A spin glass with unequal bonds on the diamond lattice, repeating every 24 sites

The infinite diamond lattice has sites (0,0,0), (1,1,1), repeated with periods (2,2,0), (2,0,2) and (0,2,2), with metric R² = x² + y² + z². Spins σ = ±1 have H = −Σ J σσ′, with bonds on the pairs at R² = 3. The couplings have periods (6,6,0), (4,0,4) and (0,4,4). A cell's sites are a (0,0,0), b (2,2,0), c (4,4,0), d (1,1,1), e (3,3,1), f (5,5,1), g (2,0,2), h (0,2,2), i (4,2,2), j (2,4,2), k (6,4,2), l (4,6,2), m (3,1,3), n (1,3,3), o (5,3,3), p (3,5,3), q (7,5,3), r (5,7,3), s (2,2,4), t (4,4,4), u (6,6,4), v (3,3,5), w (5,5,5), x (7,7,5). Two letters name a bond, which may cross into the next cell. Unless listed, J = 1.

Sample 1: J = −1 on ad, bd, ce, cr, dg, dh, ej, im, kx, ms, pt, qu, tv, ux; J = 2 on af, fk, hr, io, iw; J = −3 on fl, hn, lp; J = 3 on jn, lr, ns, sx.
Sample 2: J = −1 on an, ei, ej, fk, tv, tw; J = −2 on cq, lx, sx; J = 2 on ad, io, iw, jn, jw, lp, ms; J = 3 on cr, dg, gm, hr, ot.
Sample 3: J = −1 on dg, ei, ej, gq, ot, sv, uw; J = −2 on gv, jw, lp, lx, ns; J = 2 on af, dh, gm, jp, pt, tw, ux; J = −3 on ad, an, cq, hv, iw, qu, ru; J = 3 on bd, be, fl, hn, ko, kq, kx, lr, sx.
Sample 4: J = −1 on am, an, bd, dg, ei, ej, fk, gm, gq, hv, lr, pt, qu, tw; J = −2 on cr, jp, ot; J = 2 on bo, cf, gv, im, ko, lp, tv, uw; J = −3 on bp, dh, iw, kq, ru; J = 3 on cq, fl, hr, io, lx, ns, sx.

Bound each sample's ground-state energy per cell, E₀, over all configurations of the infinite lattice.

Per cell, E = −S + 2W, where S is the sum of the strengths |J|, and W is that sum over the broken (positive) terms. A loop with a negative product of J is frustrated: it must break a bond. If such loops are weighted so that those through each term add to at most its strength, their total weight is at most W. Those tried here repeat no letter, and loops must close in the infinite lattice.

Sample 1 has S = 67. Its shortest candidates have 6 terms (adboim, adhrlf, adhvsm, afkxsn, amgvhn, amiwjn, bdgmie, bdhvto, becqko, becrlp, beiwtp, bejwto, ceiokf, cejwuq, cfkxur, cflxuq, cqgvhr, dgqurh, eimsnj, fkotpl, gmsxuq, gqkxsv, imsvto, kotwuq), and the best weights give W ≥ 13/2. Breaking qu in every cell and ad, an, be, cr, dh, ei, gv, im, ko, kx, ot in 1/2 of the cells would pay for these, but gives dgqkflrh only 1/2 of a break. Allowing up to 8, 10 terms (64, 308 candidates) gives 20/3, 7.
The certificate puts weight 1 on amiwjn, becrlp, bdhvto, cflxuq, gqkxsv, eiokflpj, adgmsnhrlf. So E₀ ≥ −67 + 2·7 = −53.
Setting σ = −1 only on d, e, h, i, l, m, o, r, t, u, w, and reversing all spins with each step of (4,0,4), breaks be, cq, dh, gm, im, ko, kx, so W = 7 and E₀ = −53. The shortest loops proved 93% of W. A ground state can break terms with spare strength only at zero density, and here these are af, fk, hn, hr, io, iw, jn, lp, lr, ns, pt, ru, sx, tw, uw.

Sample 2 has S = 68. Its shortest candidates have 6 terms (adbpjn, adgqkf, adgvsn, afcqgm, afcrhn, afkxsn, amgvhn, amiwjn, bdgmie, bdgvtp, bdhnje, bdhvto, becqko, bokxlp, ceiwur, cejplf, cfkxur, cqgvhr, fkotpl, fkqurl, gmsxuq, gqkxsv, hnsxur, imsvto, jnsvtp, jplxuw, kotwuq, lptwur), and the best weights give W ≥ 27/4. Allowing up to 8, 10, 12 terms (64, 310, 928 candidates) gives 89/12, 15/2, 15/2.
The certificate puts weight 1 on cqgvhr; 3/4 on jplxuw, ceiotplf; 1/2 on amiwjn, bokxlp, bdhnje, imsvto, afkqurlxsm; 1/4 on afcrhn, afkxsn, fkqurl, jnsvtp, kotwuq, becrlxko, bdhnjwto, bdgmsnje, dgmsxurh, eiotvsnj. So E₀ ≥ −68 + 2·(15/2) = −53.
Setting σ = −1 only on b, c, e, f, l, o, p, r, t, and reversing all spins with each step of (6,6,0), breaks an, bd, gq, io, jp, ko, ru, so W = 8 and E₀ ≤ −52. The bounds differ by 6.3% of the cost 2W, because io, of strength 2, carries only weight 3/2. Other loops, and larger cells of spins (except copies of one cell with alternating signs), were not tried.

Sample 3 has S = 92. Its shortest candidates have 6 terms (adboim, adgqkf, adhrlf, adhvsm, afcrhn, aflxsm, amgvhn, amiwjn, bdhnje, becqko, becrlp, bejwto, ceiokf, cejwuq, cfkxur, cflxuq, eimsnj, eiotpj, gqkxsv, hrlxsv, kotwuq, lptwur), and the best weights give W ≥ 7. Breaking am, ce, cf, ej, gq, hr, uw in every cell would pay for these, but gives adhnsxuqkf no break. Allowing up to 8, 10 terms (58, 328 candidates) gives 7, 8.
The certificate puts weight 1 on adhrlf, adboim, becrlp, bdhnje, cflxuq, gqkxsv, kotwuq, adgmsxuqkf. So E₀ ≥ −92 + 2·8 = −76.
Setting σ = −1 only on b, d, e, h, j, n, p, t, u, v, w, and reversing all spins with each step of (4,0,4), breaks am, ce, ej, gq, hr, uw, ux, so W = 8 and E₀ = −76. The shortest loops proved 88% of W. Strength is spare on an, bd, be, cq, ei, fl, gm, gv, hn, hv, iw, jp, jw, ko, kx, lp, lr, lx, ns, pt, ru, sx, tv, tw.

Sample 4 has S = 83. Its shortest candidates have 6 terms (adhvsm, afcqgm, aflxsm, amiwjn, bdhnje, becqko, becrlp, beiwtp, bejwto, boiwjp, bokxlp, cfkxur, cflxuq, cqgvhr, cqkxlr, dgmsnh, dgqurh, eiotpj, fkotpl, fkqurl, gmiwtv, gmsxuq, hnsxur, imsvto, iokxuw, jplxuw), and the best weights give W ≥ 35/4. Allowing up to 8, 10, 12 terms (62, 322, 948 candidates) gives 9, 19/2, 19/2.
The certificate puts weight 1 on bokxlp, cqgvhr, gmiwtv, hnsxur; 1/2 on amiwjn, aflxsm, becrlp, becqko, boiwjp, eiotpj, fkqurl, imsvto, adhruqkf, eiotvsnj, cflptoiwur. So E₀ ≥ −83 + 2·(19/2) = −64.
Setting σ = +1 only on b, g, h, j, n, q, r, s, t, v, x, and reversing all spins with each step of (4,0,4), breaks be, ei, fk, gq, iw, kx, ms, ux, so W = 10 and E₀ ≤ −63. The bounds differ by 5.0% of the cost 2W, because iw, of strength 3, carries only weight 5/2. Other loops, and larger cells of spins (except copies of one cell with alternating signs), were not tried.

All this took 0.8 s, with the cell's loops already listed.